Weighted cluster bounds for the t–J model on a two-dimensional net with 8-rings and two sites per cell at n = 3/4

Spin-½ electrons move on an infinite two-dimensional lattice with sites A and B in each cell, and the operators c are projected so that no site is doubly occupied. Each cell's bonds, with the far end's cell offset in brackets, are of two types:
  α: A–B
  β: A–A(0,1), B–B(1,1)
Each site has three bonds.

  H = Σ_bonds [−t T_ij + J(S_i·S_j − (1/4) n_i n_j)],

with T_ij = Σ_σ (c†_iσ c_jσ + h.c.), n_i = n_i↑ + n_i↓ and S_i the spin at i. Here t = 1 and J = 1. There are n = 3/4 electrons per site, or 3/2 per cell, and e is the ground-state energy per site. How well do clusters of 2 to 10 sites bound e from below?

Bounds are rounded outwards (lower ones down, upper ones up). Unless stated otherwise, gaps and percentages come from the printed numbers.

Single bonds. First write H as a sum of two-site operators h.
  α, 1 per cell: h = −T_12 + S_1·S_2 − 0.25 n_1 n_2. With N = 0 to 2 electrons the lowest levels are 0, −1 and −1.
  β, 2 per cell: the same h as α.
The minima add, so e ≥ [−1 + 2 × (−1)]/2 = −1.5000.

Upper bounds come from trial states. Uncorrelated sites, filled at random, have energy −27/128. A Fermi sea with one fixed spin direction on each site in a doubled cell (a net spin of 0.12 per site, densities that differ by up to 0.61 on equivalent sites) gives e ≤ −0.7176. Separate strips holding 11/12 of the bonds, in matrix-product states of bond dimension 120, give e ≤ −0.9556. A gap is the distance from a lower bound to −0.9556, relative to the energy −27/128 + 0.9556 ≈ 0.7447 gained over the uncorrelated sites.

Anderson's clusters. Averaging a ground state over the lattice's symmetries keeps its energy and gives equivalent terms equal means. All sites are equivalent. So if a cluster operator h has the same total coefficient, for each type of term, as one cell of H − μ Σ n_i, then 2e − 1.5μ = ⟨h⟩, which is at least the lowest level λ of h over all sectors of particle number and Sᶻ. Each bound has its own best μ, and a cluster's means refer to a mixture of the lowest states of h with the right density. The table gives the lower bound on e when each total is shared equally, and when the shares are optimized. Sites are named by position, so B10 is site B of cell (1,0).
row | sites | shape | bonds | largest sector | equal weights | optimized | gap | seconds
(a) | A00 B00 A01 | path | 1α 1β | 6 | −1.4208 | −1.4208 | 62% | <0.1
(b) | A00 B00 A01 B01 | path | 2α 1β | 12 | −1.3741 | −1.3661 | 55% | <0.1
(c) | A00 A01 B01 A02 | star | 1α 2β | 12 | −1.2087 | −1.2007 | 33% | <0.1
(d) | A00 B00 A01 B01 B11 | path | 2α 2β | 30 | −1.3457 | −1.3086 | 47% | 0.2
(e) | A00 B00 A01 B01 A02 | tree | 2α 2β | 30 | −1.2345 | −1.1878 | 31% | 0.1
(f) | A00 B00 A01 B01 A11 B11 | path | 3α 2β | 90 | −1.3352 | −1.2990 | 46% | 0.2
(g) | B00 A10 A11 B11 A12 B22 | tree | 1α 4β | 90 | −1.1656 | −1.1641 | 28% | <0.1
(h) | A00 B00 A01 B01 A11 B11 A12 | path | 3α 3β | 210 | −1.3116 | −1.2842 | 44% | 0.5
(i) | A00 B00 A10 A11 B11 A12 B22 | tree | 2α 4β | 210 | −1.2277 | −1.1598 | 27% | 0.5
(j) | A00 B00 A01 B01 A11 B11 A12 B12 | 8-ring | 4α 4β | 560 | −1.2831 | −1.2831 | 44% | 0.1
(k) | B01 A10 A11 B11 A12 B12 A13 B23 | tree | 2α 5β | 560 | −1.2133 | −1.1331 | 24% | 1
(l) | A00 B00 A01 B01 A02 A11 B11 A12 B12 | 8-ring, one dangling site | 4α 5β | 1680 | −1.2295 | −1.1787 | 30% | 5
(m) | A00 A01 B01 A02 A11 A12 B12 A13 B23 | tree | 2α 6β | 1680 | −1.1749 | −1.1527 | 26% | 1
(n) | A00 B00 A01 B01 A02 A11 B11 A12 B12 A13 | 8-ring, two dangling sites | 4α 6β | 4200 | −1.2012 | −1.1653 | 28% | 8
(o) | B00 B01 A10 A11 B11 A12 B12 A13 B22 B23 | tree | 2α 7β | 4200 | −1.1547 | −1.1230 | 22% | 4
With equal weights (d), (e), (f), (h), (i), (j), (k), (l), (m) and (n) each lose to some smaller cluster. Optimized, (k) with 8 sites beats every equal-weight row. At equal size, optimized (k) beats (j), (m) beats (l) and (o) beats (n) despite having fewer bonds.

Number the sites as listed, from 1. Row (b) has bonds α 12 34, β 13. Its optimized weights, at μ = 0.14, round to
  h = −(T_12 + T_34)/2 − 2 T_13 + (S_1·S_2 + S_3·S_4)/2 + 2 S_1·S_3 − 0.25(n_1 n_2 + n_3 n_4)/2 − 0.5 n_1 n_3 − 0.38(n_1 + n_3)/2 + 0.1(n_2 + n_4)/2.
With 0, 1, 2, … electrons the lowest levels are about 0.00, −2.30, −2.939, −2.942, −2.65. The proved minimum gives e ≥ [−2.9422 + 0.14 × 1.5]/2 = −1.3661.

Row (e) has bonds α 12 34, β 13 35. Its optimized weights, at μ = 0.46, round to
  h = −0.21 T_12 − 0.79 T_34 − 1.07 T_13 − 0.93 T_35 + 0.15 S_1·S_2 + 0.85 S_3·S_4 + 1.09 S_1·S_3 + 0.91 S_3·S_5 − 0.15 n_1 n_2 − 0.1 n_3 n_4 − 0.16 n_1 n_3 − 0.34 n_3 n_5 − 0.22 n_1 + 0.11 n_2 − 0.53 n_3 − 0.19 n_4 − 0.09 n_5.
The levels are about 0.00, −1.99, −2.96, −3.064, −3.068, −2.93. The proved minimum gives e ≥ [−3.0683 + 0.46 × 1.5]/2 ≥ −1.1892. A separate certificate, not shown, has less rounded coefficients, and its own minimum over all particle numbers gives −1.1878.

Row (g) has bonds α 34, β 14 23 35 46. Its optimized weights, at μ = 0.61, round to
  h = −T_34 − 2(T_14 + T_23 + T_35 + T_46)/4 + S_3·S_4 + 2(S_1·S_4 + S_2·S_3 + S_3·S_5 + S_4·S_6)/4 − 0.25 n_3 n_4 − 0.5(n_1 n_4 + n_2 n_3 + n_3 n_5 + n_4 n_6)/4 − 0.66(n_1 + n_2 + n_5 + n_6)/4 − 0.56(n_3 + n_4)/2.
The levels are about 0.00, −1.62, −2.58, −2.92, −3.243, −3.243, −3.220. The proved minimum gives e ≥ [−3.2434 + 0.61 × 1.5]/2 = −1.1642. A separate certificate with less rounded coefficients gives −1.1641.

Row (i) has bonds α 12 45, β 25 34 46 57. In its certificate, at μ = 0.58, h is the sum over rows of the coefficient times the average of the operators.
operators | equal share | mean at equal shares (uncertified) | optimized coefficient, rounded
T_ij on α bonds, total −1:
  T_12 | 1/2 | 0.37 | −0.09
  T_45 | 1/2 | 0.29 | −0.91
T_ij on β bonds, total −2:
  T_25 | 1/4 | 0.39 | −0.56
  T_34, T_46 | 1/2 | 0.63 | −0.95
  T_57 | 1/4 | 0.36 | −0.49
S_i·S_j on α bonds, total 1:
  S_1·S_2 | 1/2 | −0.40 | 0.09
  S_4·S_5 | 1/2 | −0.08 | 0.91
n_i n_j on α bonds, total −0.25:
  n_1 n_2 | 1/2 | 0.62 | −0.17
  n_4 n_5 | 1/2 | 0.51 | −0.08
S_i·S_j on β bonds, total 2:
  S_2·S_5 | 1/4 | −0.18 | 0.55
  S_3·S_4, S_4·S_6 | 1/2 | −0.23 | 0.97
  S_5·S_7 | 1/4 | −0.37 | 0.48
n_i n_j on β bonds, total −0.5:
  n_2 n_5 | 1/4 | 0.57 | −0.09
  n_3 n_4, n_4 n_6 | 1/2 | 0.35 | −0.3
  n_5 n_7 | 1/4 | 0.62 | −0.11
n_i, total −1.16:
  n_1 | 1/7 | 0.84 | 0.13
  n_2 | 1/7 | 0.78 | −0.08
  n_3, n_6 | 2/7 | 0.67 | −0.26
  n_4 | 1/7 | 0.68 | −0.34
  n_5 | 1/7 | 0.77 | −0.46
  n_7 | 1/7 | 0.84 | −0.15
The levels are about 0.00, −1.64, −2.57, −2.89, −3.188, −3.189, −3.192, −3.14. The proved minimum gives e ≥ [−3.1922 + 0.58 × 1.5]/2 = −1.1611. A separate certificate with less rounded coefficients gives −1.1598. Equal weights let ⟨S_4·S_5⟩ exceed ⟨S_1·S_2⟩ by 0.32, and the optimum brings both to about −0.17.

Reweighting (i) gains 0.0679, or 25% of its gap at equal weights. By the unrounded bounds of separate runs, reweighting only S_i·S_j gives 43% of that gain, only n_i gives 19%, only n_i n_j gives 15% and only T_ij gives 14%. Reweighting all but S_i·S_j gives 59%, all but n_i gives 95%, all but n_i n_j gives over 99% and all but T_ij gives 82%.

The gap 0.2042 of (i) splits among the terms of H by the difference of their uncertified means:
term | coefficient per site | mean in the bound | in the best trial state | part of the gap
T_ij on α bonds | −0.5 | 0.3869 | 0.4286 | −0.021
T_ij on β bonds | −1 | 0.4469 | 0.2796 | 0.167
S_i·S_j on α bonds | 0.5 | −0.1673 | −0.2558 | −0.044
n_i n_j on α bonds | −0.125 | 0.5271 | 0.5204 | 0.001
S_i·S_j on β bonds | 1 | −0.2414 | −0.1335 | 0.108
n_i n_j on β bonds | −0.25 | 0.5141 | 0.5413 | −0.007

Result: −1.1230 ≤ e ≤ −0.9556, a gap of 22%. The lower bound comes from row (o), by a separate certificate that is not shown. The best mean-field energy found, −0.7176, is too high by 0.2380 to 0.4054.